Casimir inequalities for a spin-(3/2, ½, ½, ½) Heisenberg strip with four sites, one square and two pendant spins per cell

Each cell n ∈ ℤ has spins aₙ, bₙ, cₙ and dₙ of lengths 3/2, ½, ½ and ½ (ħ = 1), and

H = Σₙ [aₙ·bₙ + cₙ·dₙ + bₙ·cₙ + bₙ·bₙ₊₁ + cₙ·cₙ₊₁].

Bound the ground-state energy per cell, e, in exact rationals by adding angular momenta.

Bounds and percentage ranges are rounded outwards (lower ends down, upper ends up), but a fraction's decimal after ≈ is rounded to the nearest. The gap and percentages come from the printed bounds.

Averaged over n, let x = ⟨aₙ·bₙ⟩, y = ⟨cₙ·dₙ⟩, z = ⟨bₙ·cₙ⟩, u = ⟨bₙ·bₙ₊₁⟩ and v = ⟨cₙ·cₙ₊₁⟩, so that e = x + y + z + u + v. A block here is two groups of spins, with one coupling inside each and one between them. The pairs in a group of total length A add up to [A(A + 1) − Σs(s + 1)]/2, and groups of lengths A ≥ B have a scalar product in [−B(A + 1), AB]. A block's lowest level is a linear inequality on the means, and a linear program combines these.

Single bonds give x ≥ −5/4, y ≥ −3/4, z ≥ −3/4, u ≥ −3/4 and v ≥ −3/4, so e ≥ −5/4 − 3/4 − 3/4 − 3/4 − 3/4 = −17/4 = −4.25.

Blocks of three spins:
- b₂·(b₁ + a₂) ≥ −½×(2 + 1), so x + u ≥ −3/2 (the last optimum had −2).
- c₁·(b₁ + d₁) ≥ −½×(1 + 1), so y + z ≥ −1 (was −3/2).
- c₂·(c₁ + c₃) ≥ −½×(1 + 1), so v ≥ −1/2 (was −3/4).
Then e = (x + u) + (y + z) + v ≥ −3/2 − 1 − 1/2 = −3. An optimal point is x = −1, y = −1/2, z = −1/2, u = −1/2, v = −1/2.

Blocks of four spins:
- c₁·(b₁ + d₁ + c₂) ≥ −½×(3/2 + 1), so y + z + v ≥ −5/4 (was −3/2).
Then e = (x + u) + (y + z + v) ≥ −3/2 − 5/4 = −11/4 = −2.75. An optimal point is x = −5/4, y = −3/4, z = −1/4, u = −1/4, v = −1/4. Such blocks of five or six gain nothing in x, y, z, u and v alone.

All two-group blocks of up to six among nine consecutive spins (ordered a₁, b₁, c₁, d₁, a₂, …), with 26 unknowns, stay at −11/4.

From above, take products of blocks in which two groups at full length are coupled to their least total spin. The projection theorem gives the moments, and a bond between blocks has their product. Periods of 1 and 2 cells were searched.
- Single spins, repeated every two cells: point a₁, c₁, b₂, d₂ up and b₁, d₁, a₂, c₂ down. Then x = −3/4, y = −1/4, z = −1/4, u = −1/4 and v = −1/4, so e ≤ −7/4 = −1.75.
- Pairs, repeated every two cells: couple a₁ with b₁ to total spin 1, pointing up, so that ⟨a₁·b₁⟩ = −5/4, ⟨aᶻ₁⟩ = 5/4 and ⟨bᶻ₁⟩ = −1/4; likewise a₂ with b₂, pointing down; couple c₁ with d₁ to a singlet, so that ⟨c₁·d₁⟩ = −3/4; likewise c₂ with d₂. Then x = −5/4, y = −3/4, z = 0, u = −1/16 and v = 0, so e ≤ −33/16 = −2.0625.
- Up to five spins, repeated every two cells: couple a₁ + c₁ (spin 2) with b₁ + d₁ (spin 1) to total spin 1, pointing up, so that, for example, ⟨a₁·b₁⟩ = −9/8, ⟨b₁·c₁⟩ = −3/8, ⟨aᶻ₁⟩ = 9/8, ⟨cᶻ₁⟩ = 3/8 and ⟨bᶻ₁⟩ = −1/4; likewise a₂ + c₂ with b₂ + d₂, pointing down. Then x = −9/8, y = −3/8, z = −3/8, u = −1/16 and v = −9/64, so e ≤ −133/64 ≈ −2.0781.

Numerically, weighted clusters of 11 spins certify e ≥ −2.463 (0.5 s for the best cluster tried), and a matrix-product state of bond dimension 32 certifies e ≤ −2.391 (2 s). The gap between the rational bounds −11/4 and −133/64 is 0.672, about 28% of |e| ≈ 2.391. By the numerical bounds, the rational lower bound's own error is 42 to 54% of that gap.

The matrix-product state has x = −1.138, y = −0.543, z = −0.235, u = −0.223 and v = −0.252 (uncertified). Its excess over −11/4 is the sum of each inequality's slack times its multiplier:

inequality | slack | multiplier | product
x + u ≥ −3/2 | 0.139 | 1 | 0.139
y + z + v ≥ −5/4 | 0.220 | 1 | 0.220

These products, from the rounded means, add up to 0.359.

With coupling J on the v bonds, e = x + y + z + u + Jv. Other blocks then matter too:
- b₁·(a₁ + c₁ + b₂) ≥ −½×(5/2 + 1), so x + z + u ≥ −7/4.
- c₂·(c₁ + d₂ + c₃) ≥ −½×(3/2 + 1), so y + 2v ≥ −5/4.

J | optimal x, y, z, u, v | e ≥
0 to 2 | −5/4, −3/4, −1/4, −1/4, −1/4 | −5/2 − (1/4)J
2 to 4 | −5/4, −1/4, −1/4, −1/4, −1/2 | −2 − (1/2)J